LiHe₄¹⁰⁺ as a centred square: a lower bound from the local energy, built term by term

An electron moves around these fixed nuclei, with positions (x, y, z) in bohr:
  1: charge 3 at (0, 0, 0)
  2: charge 2 at (0.4, 0, 0)
  3: charge 2 at (0, 0.4, 0)
  4: charge 2 at (−0.4, 0, 0)
  5: charge 2 at (0, −0.4, 0)
E is the ground-state energy. In atomic units, without the constant repulsion between the nuclei, H = −∇²/2 + V, where V is the sum over the nuclei of −(charge)/(distance from the nucleus). Write Δ for ∇².
A variational calculation with many Gaussians gives E ≈ −22.54 (computed). The task is to prove a lower bound without a basis set.

Terms that are alike share a coefficient, and are written as sums:
  Σ is over all the nuclei
  Σ_A is over nucleus 1
  Σ_B is over nuclei 2, 3, 4 and 5
  Σ_K is over the pairs (1, 2), (1, 3), (1, 4) and (1, 5), 0.40 apart
  Σ_L is over the pairs (2, 3), (2, 5), (3, 4) and (4, 5), 0.57 apart
  Σ_T is over the triples (1, 2, 3), (1, 2, 5), (1, 3, 4) and (1, 4, 5)
Inside a sum, a, b and d are the electron's distances from the first, second and third nucleus. So |∇a| = 1 and Δa = 2/a, and c = ∇a·∇b is the cosine of the angle between the directions to the two nuclei. Also r² = x² + y² + z².

The local energy of φ = exp(−S) is
  W = Hφ/φ = V + ΔS/2 − |∇S|²/2.
For any state ψ, integration by parts gives ⟨ψ|H − W|ψ⟩ = ∫|∇ψ − ψ∇φ/φ|²/2 ≥ 0, so E ≥ inf W (Barta's inequality). Here S must be finite inside the region. It may have cusps, but no kink across a surface, which would add a delta function to W. W is concave in the coefficients of S, so optimizing them is a convex problem with one constraint for each configuration, and only a few constraints are active. Adding a multiple of f to S changes W at the rate Δf/2 − ∇S·∇f. It can raise the best bound by at most its coefficient times the sum of these rates, weighted by the active constraints' Lagrange multipliers. Limits are for ε → 0⁺. Where W diverges, the constraint is that its leading coefficient is not negative, and the rates are those of that coefficient. The rates use the printed coefficients. Multipliers and optimized values are only computed. The multipliers add up to 1, apart from those where W diverges, and negligible ones are left out. “Proved” means that W ≥ the bound was verified for all configurations by interval arithmetic on boxes, with 1/r as a coordinate far away, and with each pole bounded through its coefficient. Proved bounds are rounded down, and the gaps and their percentages come from the bounds and E as printed.

Start with S = α Σ_A(a) + β Σ_B(a), a product of orbitals on all the nuclei. W's poles at the nuclei must not be negative, so α ≥ 3 and β ≥ 2. But far away all the ∇a are parallel, so |∇S|² tends to at least 121, and the best bound is only −121/2. S needs each cusp only near its own nucleus.

Each new term comes from a scan of simple ones, with additive constants sized from the variational calculation. Every candidate in turn is added, with all the coefficients roughly optimized, and one is picked by how close its bound comes to the computed E, with a penalty for a long formula. The other candidates shown are sampled afterwards, favouring those that gain, but leaving out any that beat it or nearly tie. Pairs of the candidates shown are tried too, though some may be skipped. A pair is kept only if it looks clearly better than those tried that include the term picked and have no tiny coefficient. The search also tries dropping a term that it added earlier, or changing any additive constant in it. These tries are reported only when they are adopted.

Round 1. About 140 candidates are tried for a term γf, including these:
  f = Σ_K((a − b)²/(a + b)²), Δf = Σ_K(4(a − b)/(a(a + b)²) − 4(a − b)/(b(a + b)²) + 4(1 − c)/(a + b)² − 4(a − b)²/(a(a + b)³) − 4(a − b)²/(b(a + b)³) + 12(1 + c)(a − b)²/(a + b)⁴).
  f = Σ_A(√(0.3 + a²)), Δf = Σ_A(3/√(0.3 + a²) − a²/((0.3 + a²)√(0.3 + a²))).
  f = ln(5 Σ_A(exp(−3a)) + Σ_B(exp(−3a))).
  f = x²y²/(0.03 + r²)², Δf = 2x²/(0.03 + r²)² + 2y²/(0.03 + r²)² − 44x²y²/(0.03 + r²)³ + 24r²x²y²/(0.03 + r²)⁴.
  f = Σ_T(abd/(a + b + d)²).
  f = ln(0.03 Σ_A(exp(−3a)) + Σ_B(exp(−3a))).
  f = Σ_A(ln(1 + a)), Δf = Σ_A(2/(a(1 + a)) − 1/(1 + a)²).
With all the coefficients optimized again:
  f | best γ | bound
  Σ_K((a − b)²/(a + b)²) | −0.16 | −28.07
  Σ_A(√(0.3 + a²)) | −7.7 | −26.47
  ln(5 Σ_A(exp(−3a)) + Σ_B(exp(−3a))) | −1.6 | −22.87
  x²y²/(0.03 + r²)² | no gain (meaning under about 1% of what is left to gain)
  Σ_T(abd/(a + b + d)²) | 4.1 | −25.31
  ln(0.03 Σ_A(exp(−3a)) + Σ_B(exp(−3a))) | −1.0 | −24.26
  Σ_A(ln(1 + a)) | 16 | −26.40
Keep ln(5 Σ_A(exp(−3a)) + Σ_B(exp(−3a))), so that S = α Σ_A(a) + β Σ_B(a) + γ ln(5 Σ_A(exp(−3a)) + Σ_B(exp(−3a))).
With γ = −1.6, β = 0.47 and α = −0.86, E ≥ −22.88 is proved, which leaves a gap of 0.34 to the computed E.
At the optimum, the active constraints are:
  (1) (0.002, 0.001, 0.205), 0.21 from nucleus 1: multiplier 0.81
  (2) (0, 0.51, 0), 0.11 from nucleus 3: multiplier 0.19

Round 2. About 90 candidates are tried for a term δf, including these:
  f = ln(0.03 Σ_A(exp(−4a)) + Σ_B(exp(−4a))).
  f = ln(Σ(1/(0.5 + a²))), for which, with m for the sum, ∇m = Σ((−2a/(0.5 + a²)²)∇a), Δm = Σ(8a²/(0.5 + a²)³ − 6/(0.5 + a²)²) and Δf = Δm/m − |∇m|²/m².
  f = Σ_B(ln(0.3 + a)), Δf = Σ_B(2/(a(0.3 + a)) − 1/(0.3 + a)²).
  f = Σ_L(ln(0.1 + ab)), Δf = Σ_L(2a/(b(0.1 + ab)) + 2b/(a(0.1 + ab)) + 2c/(0.1 + ab) − a²/(0.1 + ab)² − b²/(0.1 + ab)² − 2abc/(0.1 + ab)²).
  f = Σ_K(ln(0.1 + ab)), Δf = Σ_K(2a/(b(0.1 + ab)) + 2b/(a(0.1 + ab)) + 2c/(0.1 + ab) − a²/(0.1 + ab)² − b²/(0.1 + ab)² − 2abc/(0.1 + ab)²).
  f = Σ_A(a²/(1 + a)), Δf = Σ_A(6/(1 + a) − 6a/(1 + a)² + 2a²/(1 + a)³).
  f = Σ_L(1/(a + b)), Δf = Σ_L(−2/(a(a + b)²) − 2/(b(a + b)²) + 4(1 + c)/(a + b)³).
With all the coefficients optimized again:
  f | rates at (1), (2) | weighted sum | best δ | bound
  ln(0.03 Σ_A(exp(−4a)) + Σ_B(exp(−4a))) | 4.8, −8.0 | 2.4 | 0.022 | −22.82
  ln(Σ(1/(0.5 + a²))) | −0.85, 2.1 | −0.29 | −0.41 | −22.80
  Σ_B(ln(0.3 + a)) | −1.6, −5.1 | −2.3 | −0.13 | −22.65
  Σ_L(ln(0.1 + ab)) | −3.6, −3.5 | −3.6 | −0.027 | −22.78
  Σ_K(ln(0.1 + ab)) | 0.82, −23 | −3.7 | −0.010 | −22.84
  Σ_A(a²/(1 + a)) | 0.82, −1.7 | 0.34 | 0.28 | −22.80
  Σ_L(1/(a + b)) | 9.7, 21 | 12 | 0.018 | −22.69
Keep Σ_B(ln(0.3 + a)), so that S = α Σ_A(a) + β Σ_B(a) + γ ln(5 Σ_A(exp(−3a)) + Σ_B(exp(−3a))) + δ Σ_B(ln(0.3 + a)).
With δ = −0.13, γ = −1.77, β = 0.649 and α = −1.278, E ≥ −22.652 is proved, which leaves a gap of 0.11.
At the optimum, the active constraints are:
  (1) (0.253, 0, 0.153), 0.21 from nucleus 2: multiplier 0.86
  (2) (0, 0.74, 0), 0.34 from nucleus 3: multiplier 0.14
  (3) (ε, 0, 0), on nucleus 1: εW → α − 2.42γ − 3 (to three digits), multiplier 0.84

Round 3. About 70 candidates are tried for a term ηf, including these:
  f = Σ_K(b/(0.1 + a)), Δf = Σ_K(2/(b(0.1 + a)) − 2b/(a(0.1 + a)²) − 2c/(0.1 + a)² + 2b/(0.1 + a)³).
  f = x²y²/(0.3 + r²)³, Δf = 2x²/(0.3 + r²)³ + 2y²/(0.3 + r²)³ − 66x²y²/(0.3 + r²)⁴ + 48r²x²y²/(0.3 + r²)⁵.
  f = Σ_A(1/(0.1 + a²)), Δf = Σ_A(8a²/(0.1 + a²)³ − 6/(0.1 + a²)²).
  f = Σ_T(1/(a + b + d)).
With all the coefficients optimized again:
  f | rates at (1), (2), (3) | weighted sum | best η | bound
  Σ_K(b/(0.1 + a)) | 27, 1.4, −160 | −110 | −0.00036 | −22.626
  x²y²/(0.3 + r²)³ | 1.1, 0.90, 0 | 1.1 | 0.039 | −22.612
  Σ_A(1/(0.1 + a²)) | 29, 22, 0 | 28 | 0.00099 | −22.627
  Σ_T(1/(a + b + d)) | 5.2, 13, −6.2 | 1.1 | 0.0076 | −22.647
Keep x²y²/(0.3 + r²)³, so that S = α Σ_A(a) + β Σ_B(a) + γ ln(5 Σ_A(exp(−3a)) + Σ_B(exp(−3a))) + δ Σ_B(ln(0.3 + a)) + ηx²y²/(0.3 + r²)³.
With η = 0.04, δ = −0.13, γ = −1.762, β = 0.6496 and α = −1.259, E ≥ −22.617 is proved, which leaves a gap of 0.077.
At the optimum, the active constraints are:
  (1) (0.148, 0.148, 0.182), 0.28 from nucleus 1: multiplier 0.86
  (2) (0.82, 0, 0), 0.42 from nucleus 2: multiplier 0.1
  (3) (0.24, 0, 0.13), 0.21 from nucleus 2: multiplier 0.04
  (4) (ε, 0, 0), on nucleus 1: εW → α − 2.42γ − 3 (to three digits), multiplier 0.74
  (5) (ε, 0.4, 0), on nucleus 3: εW → β − 1.01γ + 3.33δ − 2 (to three digits), multiplier 0.69

Round 4. About 70 candidates are tried for a term ζf, including these:
  f = Σ_T(abd/(a + b + d)²).
  f = Σ_K(b/(0.1 + a)).
  f = Σ_L(1/(a² + b²)), Δf = Σ_L(−12/(a² + b²)² + 8a²/(a² + b²)³ + 8b²/(a² + b²)³ + 16abc/(a² + b²)³).
  f = ln(Σ(1/(0.05 + a²))), for which, with m for the sum, ∇m = Σ((−2a/(0.05 + a²)²)∇a), Δm = Σ(8a²/(0.05 + a²)³ − 6/(0.05 + a²)²) and Δf = Δm/m − |∇m|²/m².
  f = Σ_K(ln(0.1 + (a − b)²)), Δf = Σ_K(4(a − b)/(a(0.1 + (a − b)²)) − 4(a − b)/(b(0.1 + (a − b)²)) + 4(1 − c)/(0.1 + (a − b)²) + 8(a − b)²(c − 1)/(0.1 + (a − b)²)²).
  f = ln(0.03 Σ_A(exp(−6a)) + Σ_B(exp(−6a))).
  f = Σ_L((a − b)²/(a + b)²), Δf = Σ_L(4(a − b)/(a(a + b)²) − 4(a − b)/(b(a + b)²) + 4(1 − c)/(a + b)² − 4(a − b)²/(a(a + b)³) − 4(a − b)²/(b(a + b)³) + 12(1 + c)(a − b)²/(a + b)⁴).
With all the coefficients optimized again:
  f | rates at (1), (2), (3), (4), (5) | weighted sum | best ζ | bound
  Σ_T(abd/(a + b + d)²) | −0.69, −2.1, −0.12, 1, 0.49 | 0.27 | 0.049 | −22.602
  Σ_K(b/(0.1 + a)) | 28, 0.63, 31, −160, 2.0 | −92 | −0.00018 | −22.598
  Σ_L(1/(a² + b²)) | 14, 40, 2.1, 0, 0 | 16 | 0.00017 | −22.610
  ln(Σ(1/(0.05 + a²))) | 4.8, 14, −2.1, 0, 0 | 5.4 | 0.0086 | −22.586
  Σ_K(ln(0.1 + (a − b)²)) | 28, −0.028, 16, −12, −3.1 | 14 | 0.0012 | −22.599
  ln(0.03 Σ_A(exp(−6a)) + Σ_B(exp(−6a))) | 6.4, 22, −10, −0.46, −5.6 | 3.1 | 0.0026 | −22.607
  Σ_L((a − b)²/(a + b)²) | 6.7, 4.8, −2.7, 0, −14 | −3.5 | −0.0018 | −22.608
Keep ln(Σ(1/(0.05 + a²))), so that S = α Σ_A(a) + β Σ_B(a) + γ ln(5 Σ_A(exp(−3a)) + Σ_B(exp(−3a))) + δ Σ_B(ln(0.3 + a)) + ηx²y²/(0.3 + r²)³ + ζ ln(Σ(1/(0.05 + a²))).
With ζ = 0.0086, η = 0.056, δ = −0.123, γ = −1.764, β = 0.6475 and α = −1.264, E ≥ −22.588 is proved, which leaves a gap of 0.048.
At the optimum, the active constraints are:
  (1) (0, 0.29, 0.12), 0.16 from nucleus 3: multiplier 0.43
  (2) (0, 0, 0.17), 0.17 from nucleus 1: multiplier 0.21
  (3) (0.46, 0.46, 0), 0.46 from nuclei 2 and 3: multiplier 0.2
  (4) (0.18, 0.18, 0.19), 0.32 from nucleus 1: multiplier 0.16
  (5) (ε, 0, 0), on nucleus 1: εW → α − 2.42γ − 3 (to three digits), multiplier 0.56

Round 5. About 70 candidates are tried for a term κf, including these:
  f = z²/(0.03 + r²), Δf = 2/(0.03 + r²) − 14z²/(0.03 + r²)² + 8r²z²/(0.03 + r²)³.
  f = Σ_K(1/(0.1 + ab)), Δf = Σ_K(−2a/(b(0.1 + ab)²) − 2b/(a(0.1 + ab)²) − 2c/(0.1 + ab)² + 2a²/(0.1 + ab)³ + 2b²/(0.1 + ab)³ + 4abc/(0.1 + ab)³).
  f = 1/Σ(1/(0.2 + a)), for which, with m for the sum, ∇m = Σ((−1/(0.2 + a)²)∇a), Δm = Σ(2/(0.2 + a)³ − 2/(a(0.2 + a)²)) and Δf = 2|∇m|²/m³ − Δm/m².
  f = Σ_K(1/(0.03 + ab)), Δf = Σ_K(−2a/(b(0.03 + ab)²) − 2b/(a(0.03 + ab)²) − 2c/(0.03 + ab)² + 2a²/(0.03 + ab)³ + 2b²/(0.03 + ab)³ + 4abc/(0.03 + ab)³).
With all the coefficients optimized again:
  f | rates at (1), (2), (3), (4), (5) | weighted sum | best κ | bound
  z²/(0.03 + r²) | 1.8, −36, 2.2, −3.8, 0 | −7.0 | −0.0020 | −22.581
  Σ_K(1/(0.1 + ab)) | 32, 27, 97, 110, −160 | −33 | −0.00017 | −22.582
  1/Σ(1/(0.2 + a)) | 0.23, 0.0085, −0.69, −0.20, 0.18 | 0.031 | 0.13 | −22.583
  Σ_K(1/(0.03 + ab)) | 120, 470, 150, 310, −1800 | −780 | −0.000014 | −22.579
Keep Σ_K(1/(0.03 + ab)), so that S = α Σ_A(a) + β Σ_B(a) + γ ln(5 Σ_A(exp(−3a)) + Σ_B(exp(−3a))) + δ Σ_B(ln(0.3 + a)) + ηx²y²/(0.3 + r²)³ + ζ ln(Σ(1/(0.05 + a²))) + κ Σ_K(1/(0.03 + ab)).
With κ = −0.000014, ζ = 0.004, η = 0.056, δ = −0.127, γ = −1.74, β = 0.6556 and α = −1.2275, E ≥ −22.58 is proved, which leaves a gap of 0.040.

So far, S = −1.2275 Σ_A(a) + 0.6556 Σ_B(a) − 1.74 ln(5 Σ_A(exp(−3a)) + Σ_B(exp(−3a))) − 0.127 Σ_B(ln(0.3 + a)) + 0.056x²y²/(0.3 + r²)³ + 0.004 ln(Σ(1/(0.05 + a²))) − 0.000014 Σ_K(1/(0.03 + ab))
gives E ≥ −22.58. The gap is 0.18% of the binding energy, −E.

The search went further. Those steps are left out, as each gained little or was not proved, but they did lead to a better bound. The best one proved is E ≥ −22.579, which leaves a gap of 0.039, and comes from
  S = −1.223 Σ_A(a) + 0.6504 Σ_B(a) − 1.74 ln(5 Σ_A(exp(−3a)) + Σ_B(exp(−3a))) − 0.123 Σ_B(ln(0.3 + a)) + 0.056x²y²/(0.3 + r²)³ + 0.0047 ln(Σ(1/(0.05 + a²))) − 0.00001 Σ_K(1/(0.03 + ab)) + 0.00005 Σ_K(1/(a² + b²)).